Certifying the spin gap of isoindole in the Pariser–Parr–Pople model

The molecule is C₈H₇N, with the SMILES c1ccc2c[nH]cc2c1. Its nine heavy atoms, numbered in that order, have one π orbital each, and the 10 bonds are 1–2–…–9, 1–9 and 4–8. The Hamiltonian is H = −t Σ hᵢⱼ + Σ εᵢnᵢ + U Σ nᵢ↑nᵢ↓ + Σ Vᵢⱼ(nᵢ − zᵢ)(nⱼ − zⱼ), where hᵢⱼ = Σσ (c†ᵢσ cⱼσ + h.c.) hops along a bond. Here t = 2.4 eV and U = 8 eV. The site energy εᵢ is −8 eV on nitrogen 6, and 0 elsewhere. The core charge zᵢ is 2 on atom 6, and 1 elsewhere. The geometry is idealized as flat, with bonds of 1.4 Å and regular rings. The last sum has each pair of atoms once. At r Å apart, Vᵢⱼ is the screened form U/(2√(1 + 0.6117r²)) rounded to 0.01 eV, which at the shortest distances gives 2.70 eV at 1.40 Å, 1.97 eV at 2.265 Å and 1.87 eV at 2.42 Å.

For 10 π electrons in this finite lattice model, E(S) is the lowest energy with total spin S. Which spin lies lowest, and by how much?

Bounds are rounded outwards (lower ones down, upper ones up). Gaps and percentages come from the rounded numbers.

The Hückel levels are −9.3637, −5.0482, −2.8836, −2.8645, −0.7079, 1.3711, 3.1079, 3.1244 and 5.2645 eV, so 10 free electrons close a shell below a gap of 2.0790 eV. Atom by atom, the frontier orbitals are (0.26, −0.26, −0.34, 0.16, 0.54, 0, −0.54, −0.16, 0.34) at −0.7079 eV and (0.27, 0.27, −0.42, −0.03, 0.47, −0.24, 0.47, −0.03, −0.42) at 1.3711 eV. The table has the first four of the five possible spins.

S | multiplets | free electrons | E(S) ≤ (Lanczos vector)
0 | 5,292 | −41.74 | −25.793
1 | 7,560 | −39.66 | −24.082
2 | 2,700 | −33.68 | −20.359
3 | 315 | −27.68 | −16.118

The trial states suggest Δ = E(1) − E(0) ≈ 1.711 eV, but a positive lower bound on Δ needs a lower bound on E(1) above −25.793 eV. We minimize ⟨H⟩ over moments for which ⟨A†B⟩ is a positive semidefinite matrix, and verify the dual solution in interval arithmetic. The sector enters as ⟨A†Z⟩ = 0 for Z = Σnᵢ − 10 and the total Sᶻ − S and S⁺, which annihilate a multiplet's top state. Moments are averaged over the symmetry (1↔2, 3↔9, 4↔8, 5↔7). Rung 0 draws A and B from 1, cᵢσ, nᵢ, nᵢ↑nᵢ↓, cᵢ↑cᵢ↓ and the spins Sᵢ, and each later rung adds a family, all together with adjoints, spin-rotated images and i ↔ j.

rung | added | moments | seconds | E(0) ≥ | E(1) ≥ | Δ ≥ | Δ ≤
0 | – | 146 and 263 | 0.3 | −34.426 | −32.061 | −6.268 | 10.344
1 | nᵢ↓cᵢ↑ on the 9 atoms | 202 and 375 | 0.3 | −27.749 | −26.120 | −0.327 | 3.667
2 | c†c and cc on all 36 pairs (the D, Q and G conditions) | 1110 and 2811 | 56 | −26.094 | −24.338 | 1.455 | 2.012
3 | Sᶻᵢcⱼ↑ + S⁻ᵢcⱼ↓ on the 10 bonds | 1267 and 3125 | 59 | −26.057 | −24.318 | 1.475 | 1.975
4 | nᵢcⱼ↑ on the 10 bonds | 1565 and 3734 | 73 | −26.034 | −24.303 | 1.490 | 1.952

Rung 2 is the first to prove Δ > 0, and the last bracket is 27% as wide as the expected gap. For the other spins, rung 1 without the condition on S⁺ gives E(S) ≥ −22.323 eV for all S ≥ 2. So the ground state is a singlet, and these bounds put every other spin at least 1.490 eV higher. The differences of each rung's two lower bounds, 1.629, 1.756, 1.739 and 1.731 eV from rung 1 on, are only estimates. At rung 1, a rotation-invariant mixture with only ⟨S²⟩ ≥ 2 has 202 moments and gives E(1) ≥ −27.749 eV, a loss of 1.629 eV. Keeping Sᶻ = 1 but dropping the condition on S⁺ gives −26.120 eV, with no loss at these digits.

Some uncertified moments at rung 4, beside the symmetry-averaged trial states', are:

moment | S = 0, optimum | S = 0, trial | S = 1, optimum | S = 1, trial
⟨Sᶻ₁⟩ | 0.000 | 0.000 | 0.058 | 0.054
⟨Sᶻ₃⟩ | 0.000 | 0.000 | 0.177 | 0.185
⟨Sᶻ₄⟩ | 0.000 | 0.000 | −0.031 | −0.034
⟨Sᶻ₅⟩ | 0.000 | 0.000 | 0.266 | 0.267
⟨Sᶻ₆⟩ | 0.000 | 0.000 | 0.060 | 0.058
⟨h₁₂⟩ | 1.055 | 1.037 | 1.331 | 1.364
⟨h₁₉⟩ | 1.380 | 1.414 | 0.971 | 0.955
⟨h₃₄⟩ | 0.957 | 0.928 | 1.072 | 1.087
⟨h₄₅⟩ | 1.209 | 1.237 | 1.024 | 1.048
⟨h₄₈⟩ | 0.920 | 0.945 | 0.931 | 0.918
⟨h₅₆⟩ | 0.947 | 0.945 | 0.684 | 0.678
electrons per orbital at −0.7079 | 1.840 | 1.858 | 1.062 | 1.059
electrons per orbital at 1.3711 | 0.186 | 0.166 | 0.948 | 0.953
electrons per orbital at 3.1079 | 0.090 | 0.074 | 0.116 | 0.106
electrons per orbital at 3.1244 | 0.095 | 0.090 | 0.138 | 0.124